The transverse-field Ising model on a triakis tetrahedron, at Γ = 4

With Pauli matrices on 8 sites, H = C − Γ Σ Xᵢ and C = Σ J ZᵢZⱼ over 18 bonds:
J = 1 on the path 1–2–…–8, 1–4, 1–7, 2–4, 2–6, 2–7, 2–8, 3–6, 4–6, 4–7, 5–7, 6–8
Bound the lowest energy E₀.

Bounds are rounded outwards (lower ones down, upper ones up), and the values g(b) are rounded down before they are summed. Errors come from the printed bounds.

C is least, −6, in 16 configurations, such as {2,4,6,7} down, which frustrates 2–4, 2–6, 2–7, 4–6, 4–7, 6–7. So −6 − 8×4 = −38 ≤ E₀ ≤ −32, the energy with every X = 1. Give each site half of its bonds' energy, of size at most ½Σ|J|. Xᵢ anticommutes with that, so E₀ ≥ −4×√(4² + 1.5²) − 4×√(4² + 3²) ≥ −37.089. That ignores frustration. Sharing out only 0.55C, and bounding the rest by C's minimum, E₀ ≥ −0.45×6 − 4×√(4² + 0.825²) − 4×√(4² + 1.65²) ≥ −36.345.

No off-diagonal element is positive, so E₀ ≥ min Hψ/ψ over configurations, for any ψ > 0 (Barta). Take ψ = r^(C/2) with r = 0.902. If flipping site i raises C by 2bᵢ, then Hψ/ψ = Σ g(bᵢ) with g(b) = −b/2 − 4×0.902ᵇ, which is at least −5.155 at b = 6, −4.648 at 4, −4.436 at 3, −4.255 at 2, −4.108 at 1, −4 at 0, −3.935 at −1, −3.917 at −2, −3.951 at −3, −4.043 at −4, −4.428 at −6. The worst configuration at each value of C:
C | configurations | down spins of the worst | Hψ/ψ
−6 | 16 | {2,4,6,7} | 4g(3) + 4g(0) ≥ −33.744
−4 | 48 | {2,4,5} | g(4) + g(2) + 3g(1) + 2g(0) + g(−1) ≥ −33.162
−2 | 60 | {2,4} | 2g(4) + 2g(1) + 2g(−1) + 2g(−2) ≥ −33.216
0 | 48 | {2,5} | g(6) + g(3) + 3g(−1) + 3g(−2) ≥ −33.147
2 | 30 | {1,2,3} | g(2) + 2g(1) + g(0) + g(−1) + 2g(−2) + g(−3) ≥ −32.191
4 | 24 | {1,2} | g(4) + g(1) + 2g(−1) + 2g(−2) + g(−3) + g(−4) ≥ −32.454
6 | 20 | {2} | g(6) + 3g(−1) + g(−3) + 3g(−4) ≥ −33.04
12 | 8 | {1} | g(3) + 3g(−3) + 3g(−4) + g(−6) ≥ −32.846
18 | 2 | {} | 4g(−3) + 4g(−6) ≥ −33.516
So Barta's bound is E₀ ≥ −33.744.

The eigenvector certifies −32.87475 ≤ E₀ ≤ −32.87474. It has mean X ≈ 0.98, and weight ≈ 0.12 on the 16 minima of C. Optimized Barta and Rayleigh bounds, with sizes counted after symmetry, and errors from that upper end relative to the 0.87474 that it gains below −32:
  log ψ ∝ C (1 parameter): −33.713 (95.8%) and −32.8670 (0.88%)
  a weight per bond (2 parameters): −33.438 (64%) and −32.8692 (0.63%)
  + ZᵢZⱼ at distance 2 (4 parameters): −32.957 (9.4%) and −32.87468 (<0.01%)
  + any function of each bᵢ (9 parameters): −32.8797 (0.57%) and −32.87474 (<0.01%)
Minimizing ⟨H⟩ subject only to ⟨O†O⟩ ≥ 0 needs no enumeration. It gives −32.890 (1.7%; 14 moments) with O spanned by 1 and single Paulis, −32.890 (1.7%; 27 moments) with bond ZZ too and −32.87478 (<0.01%; 119 moments, 0.4 s) with all bond strings.

The two simple lower bounds at other fields, each retuned, with wC shared out among the sites and the rest bounded by C's minimum:
Γ | w | anticommutation ≥ | r | Barta ≥ | E₀ ≤
0.25 | 0.05 | −7.92 | 0.61 | −7.23 | −6.62
1 | 0.15 | −13.59 | 0.761 | −11.77 | −10.36
3 | 0.45 | −28.76 | 0.8773 | −26.11 | −25.09
10 | 1 | −82.21 | 0.9547 | −80.81 | −80.40